Is there a complete gap above band 4 of a hexagonal lattice with plane group p3?

An atom in the infinite continuum has H = −∇² + V with

V = −1.5 [sin(2x − y) − sin(x − 2y) − sin(x + y)] + [cos 2x + cos 2y + cos(2x − 2y)] + 0.8 [sin 2x − sin 2y − sin(2x − 2y)].

The coordinates are the phases bᵢ·r of the cell's reciprocal basis, so ∇² = ∂x² + ∂x∂y + ∂y², with energies in units of ħ²b₁²/2m. Reciprocal vectors G = (h, j) have integer entries, and |G|² = h² + hj + j². Bound Δ = min E₅(k) − max E₄(k), over the whole Brillouin zone of the primitive cell.

Bounds are rounded outwards (lower ones down, upper ones up), and squared distances are rounded up. Percentages and bounds on Δ come from the printed numbers, unless marked “before rounding” or “by slope”.

Term by term V ≥ −(1.5×3 + 1×3 + 0.8×3) = −9.9, and subdividing the cell proves V ≥ v = −5.2. Treated as separate oscillators (uncertified), the wells give Δ ≈ 2.7.

well at (in units of π) | per primitive cell | V | curvatures κ | quanta √(2κ) | lowest level
(0.65, 0.49) | 3 | −5.20 | 7.57, 10.4 | 3.89, 4.56 | −0.98
(2/3, 4/3) | 1 | −3.58 | 7.16, 7.16 | 3.78, 3.78 | 0.20

Symmetry and time reversal leave 1/6 of the zone, a triangle with corners Γ = (0, 0), K′ = (2/3, −1/3) and K = (1/3, 1/3), where |k|² ≤ 1/3. Plane waves up to a cutoff give upper bounds. On the rest H(k) ≥ d(G) = (|G| − |k|max)² − 5.2. If every d exceeds 1.1, subtracting Σ V|G⟩⟨G|V/(d − 1.1) over them (Schur) gives a lower matrix, whose levels below 1.1 are lower bounds at every k. Where a coarse search puts the edges, the two matrices give:

G² up to | waves | least d | E₄ at Γ | E₅ at K′
3 | 13 | (√4 − 0.577)² − 5.2 ≈ −3.2 | ≤ −0.05, no lower bound | ≤ 1.44, no lower bound
4 | 19 | (√7 − 0.577)² − 5.2 ≈ −0.9 | ≤ −0.10, no lower bound | ≤ 1.25, no lower bound
13 | 55 | (√16 − 0.577)² − 5.2 ≈ 6.5 | [−0.419, −0.405] | [0.893, 0.918]
27 | 97 | (√28 − 0.577)² − 5.2 ≈ 17.0 | [−0.41020, −0.40997] | [0.90586, 0.90674]
49 | 187 | (√52 − 0.577)² − 5.2 ≈ 38.8 | [−0.41011, −0.41010] | [0.90609, 0.90610]

With 187 waves, the symmetry points and corners show that Δ ≤ 0.91 + 0.42 = 1.33:

k | levels for V = 0 | lower bands, roughly | E₄ | E₅
Γ | 0, 1 (×6) | −1.6, −1.5, −1.5 | [−0.42, −0.41] | [1.00, 1.01]
M = (1/2, 0) | 1/4 (×2), 3/4 (×2), 7/4 (×4) | −1.5, −1.5, −1.5 | [−0.42, −0.41] | [0.92, 0.93]
K′ | 1/3 (×3), 4/3 (×3) | −1.5, −1.5, −1.5 | [−0.42, −0.41] | [0.90, 0.91]

In between, use that H(k) − |k|² is affine in k. Cut the domain into six cells and freeze the four lowest states of each centre. Their top Ritz value is at least E₄ and convex in k, so the corners prove E₄ ≤ −0.37:

corners | top Ritz value there
Γ, (1/3, −1/6), (1/6, 1/6) | −0.37, −0.37, −0.37
(1/6, 1/6), (1/3, −1/6), (1/3, 1/12) | −0.39, −0.37, −0.40
(1/6, 1/6), (1/3, 1/12), K | −0.39, −0.40, −0.37
(1/3, −1/6), (1/2, 0), (1/3, 1/12) | −0.37, −0.39, −0.40
(1/3, −1/6), K′, (1/2, 0) | −0.37, −0.37, −0.37
(1/3, 1/12), (1/2, 0), K | −0.40, −0.39, −0.37

For E₅, cut the domain afresh, and in each cell add to the lower matrix a large multiple of the projector on the centre's four lowest states. That has rank four, so the least eigenvalue μ is still at most E₅. For any point c, μ − |k − c|² is concave in k, so its least value at the corners bounds the whole cell. With rounded entries this gives E₅ ≥ 0.86:

corners | μ there | c | squared distance to c | least difference
Γ, (1/3, −1/6), (1/6, 1/6) | 0.98, 0.91, 0.91 | (0.25, 0) | 0.07, 0.03, 0.03 | 0.88
(1/6, 1/6), (1/3, −1/6), (1/3, 1/12) | 0.91, 0.90, 0.91 | (0.26, −0.02) | 0.03, 0.02, 0.03 | 0.88
(1/6, 1/6), (1/3, 1/12), K | 0.92, 0.91, 0.88 | (0.29, 0.29) | 0.05, 0.04, 0.01 | 0.87
(1/3, −1/6), (1/2, 0), (1/3, 1/12) | 0.90, 0.91, 0.91 | (0.41, −0.09) | 0.02, 0.03, 0.03 | 0.88
(1/3, −1/6), K′, (1/2, 0) | 0.91, 0.88, 0.90 | (0.56, −0.21) | 0.05, 0.02, 0.04 | 0.86
(1/3, 1/12), (1/2, 0), K | 0.91, 0.91, 0.88 | (0.39, 0.23) | 0.04, 0.04, 0.01 | 0.87

Conversely, E₄ ≥ −0.4101055 at Γ and E₅ ≤ 0.9060946 at K′, so Δ ≤ 1.3162001. The slack is the distance to that, as a share of its size. Now bisect the worst cell repeatedly, each half keeping its parent's bound if that is better. Here the corner values and distances aren't rounded. For comparison, the last column uses only that √(E + 5.2) has slope at most 1 in k, with at least as many cells.

cells | max E₄ ≤ | min E₅ ≥ | Δ ≥ | slack | time | Δ ≥, by slope
1 + 1 | −0.27 | 0.72 | 0.99 | 25% | 0.1 s | −1.77
6 + 6 | −0.374 | 0.871 | 1.245 | 5.4% | 0.8 s | −0.29
24 + 24 | −0.401 | 0.901 | 1.302 | 1.1% | 3.1 s | 0.51
100 + 100 | −0.4081 | 0.9060 | 1.3141 | 0.16% | 12 s | 0.91
400 + 100 | −0.4101049 | 0.9060938 | 1.3161987 | 0.00011% | 20 s | 1.11

So 1.3161987 ≤ Δ ≤ 1.3162001, and the gap is complete. Before rounding, the cutoff's uncertainty in the two levels behind the upper bound makes up 58% of this interval. Discarding the cells whose bounds rule them out puts the maximum within 0.014 of Γ and the minimum within 0.0023 of K′, up to symmetry, so the gap is indirect. The oscillator estimate is about 2.1 times the gap.

The same proof at other depths gives:

V scaled by | max E₄ | min E₅ | Δ
0.25 | [0.96, 0.97] | [1.11, 1.13] | [0.14, 0.17]
0.5 | [0.50, 0.51] | [1.16, 1.17] | [0.65, 0.67]
0.75 | [0.04, 0.06] | [1.10, 1.11] | [1.04, 1.07]
1 | [−0.4101055, −0.4101049] | [0.9060938, 0.9060946] | [1.3161987, 1.3162001]